Lowest level of a polyomino of 16 squares with free and attractive walls

· · A B ·
C D E F ·
G H I J ·
K L M N O
· P · · ·

In the union of these 16 unit squares, a particle has the energy ∫|∇ψ|² + ∮αψ², so that ∂ψ/∂n + αψ = 0 on the boundary. Here α = −1 along the right of P; and α = 0 (free, or Neumann) on every other wall. Bound the lowest eigenvalue λ, in the continuum. Then bound the probabilities of some well-occupied squares.

Bounds, including those on probabilities, are rounded outwards (lower ones down, upper ones up). Gaps and the probabilities' ranges come from the printed bounds.

A constant ψ gives λ ≤ (−1×1)/16 = −1/16. Along a straight run of squares, the energy per unit probability is at least the lowest level of an interval with the same length and end coefficients.

direction | runs | length | α at the ends | level ≥
along x | AB | 2 | 0, 0 | 0
along x | CDEF, GHIJ | 4 | 0, 0 | 0
along x | KLMNO | 5 | 0, 0 | 0
along x | P | 1 | −1, 0 | −1.440
along y | AEIM, BFJN, DHLP | 4 | 0, 0 | 0
along y | CGK | 3 | 0, 0 | 0
along y | O | 1 | 0, 0 | 0

No square's two runs are cheaper than P's, so slicing gives λ ≥ −1.44.

From above, try a piecewise bilinear ψ with these corner values:

 ·  ·  2  2  2  ·
 2  2  2  2  2  ·
 3  3  2  2  2  ·
 4  4  4  3  2  2
 4  7  9  3  2  2
 · 10 18  ·  ·  ·

Summed over A to P, ∫|∇ψ|² = (0 + 0 + 6 + 4 + 0 + 0 + 6 + 16 + 16 + 4 + 36 + 106 + 136 + 6 + 0 + 402)/6 = 123 and ∫ψ² = (144 + 144 + 228 + 184 + 144 + 144 + 444 + 388 + 280 + 184 + 828 + 1348 + 874 + 228 + 144 + 4548)/36 = 1709/6. The integral of ψ² is 189 where α = −1. So λ ≤ −396/1709 ≤ −0.2317.

Hersch's method gives each shared edge its own number p, and adds p∫ψ² over that edge to the energy on one side and −p∫ψ² on the other, which changes nothing in total. Each square then separates into intervals with these Robin coefficients at their ends (α at walls), and λ is at least the lowest square's level. The table gives each interval's two coefficients and its ground state, with rounded constants and coordinates measured within the square, and adds up the exact levels, each rounded down.

square | x ends: ground state | y ends: ground state | level ≥
A | (0, 0.11): cos(0.326x) | (−0.51, 0): cosh(0.781(1−y)) | 0.106 − 0.610 = −0.504
B | (−0.11, 0): cosh(0.338(1−x)) | (−0.35, 0): cosh(0.628(1−y)) | −0.115 − 0.395 = −0.510
C | (0, 0.11): cos(0.326x) | (−0.51, 0): cosh(0.781(1−y)) | 0.106 − 0.610 = −0.504
D | (−0.11, 0.33): cos(0.414x + 0.26) | (−0.56, 0): cosh(0.826(1−y)) | 0.171 − 0.682 = −0.511
E | (−0.33, 0.2): cosh(0.452(1−x) + 0.47) | (−0.53, 0.51): cosh(0.541(1−y) + 1.8) | −0.205 − 0.293 = −0.498
F | (−0.2, 0): cosh(0.463(1−x)) | (−0.47, 0.35): cosh(0.544(1−y) + 0.76) | −0.215 − 0.297 = −0.512
G | (0, 0.06): cos(0.243x) | (−0.69, 0.51): cosh(0.751(1−y) + 0.83) | 0.058 − 0.565 = −0.507
H | (−0.06, 0.18): cos(0.324x + 0.18) | (−0.73, 0.56): cosh(0.782(1−y) + 0.90) | 0.104 − 0.613 = −0.509
I | (−0.18, 0.57): cos(0.504x + 0.34) | (−0.8, 0.53): cosh(0.871(1−y) + 0.71) | 0.253 − 0.760 = −0.507
J | (−0.57, 0): cosh(0.835(1−x)) | (−0.18, 0.47): cos(0.433y + 0.39) | −0.697 + 0.187 = −0.510
K | (0, −0.8): cosh(1.03x) | (0, 0.69): cos(0.746y) | −1.066 + 0.556 = −0.510
L | (0.8, 1.02): cos(1.25x − 0.57) | (−1.39, 0.73): cosh(1.44(1−y) + 0.56) | 1.567 − 2.080 = −0.513
M | (−1.02, 0.73): cosh(1.07(1−x) + 0.84) | (0, 0.8): cos(0.791y) | −1.137 + 0.625 = −0.512
N | (−0.73, 0.43): cosh(0.824(1−x) + 0.58) | (0, 0.18): cos(0.412y) | −0.679 + 0.169 = −0.510
O | (−0.43, 0): cosh(0.707(1−x)) | (0, 0): 1 | −0.500
P | (0, −1): cosh(1.20x) | (0, 1.39): cos(0.964y) | −1.440 + 0.929 = −0.511

Hence λ ≥ −0.513, set by L. Subdividing tightens this. Each row below uses the optimal p on its grid for the lower bound, and Rayleigh–Ritz with piecewise biquadratic functions for the upper one. Graded parts grow as 1:3:5:… from both ends.

parts per side | numbers p | functions | lower | upper | gap/(−upper) | time
1 | 22 | 85 | −0.510 | −0.415 | 23% | 7 ms
2 equal | 108 | 297 | −0.482 | −0.430 | 12% | 20 ms
4 graded | 472 | 1105 | −0.454 | −0.439 | 3.4% | 40 ms
8 graded | 1968 | 4257 | −0.4448 | −0.4412 | 0.82% | 0.2 s
16 graded | 8032 | 16705 | −0.44243 | −0.44150 | 0.21% | 0.8 s

Add a potential ±v where the ground state has probability P. As a trial state it gives λ(±v) ≤ λ ± vP, so with λ ≤ −0.44150, Hersch's lower bounds on λ(+v) and λ(−v) confine P.

place | v | λ(+v) ≥ | λ(−v) ≥ | proved range of P | best trial state
P | 0.1 | −0.37551 | −0.51435 | 65.9% to 72.9% | 69.4%
L | 0.5 | −0.38981 | −0.50237 | 10.3% to 12.2% | 11.2%
K | 0.2 | −0.43371 | −0.45374 | 3.8% to 6.2% | 5.0%
M | 0.5 | −0.42229 | −0.46870 | 3.8% to 5.5% | 4.6%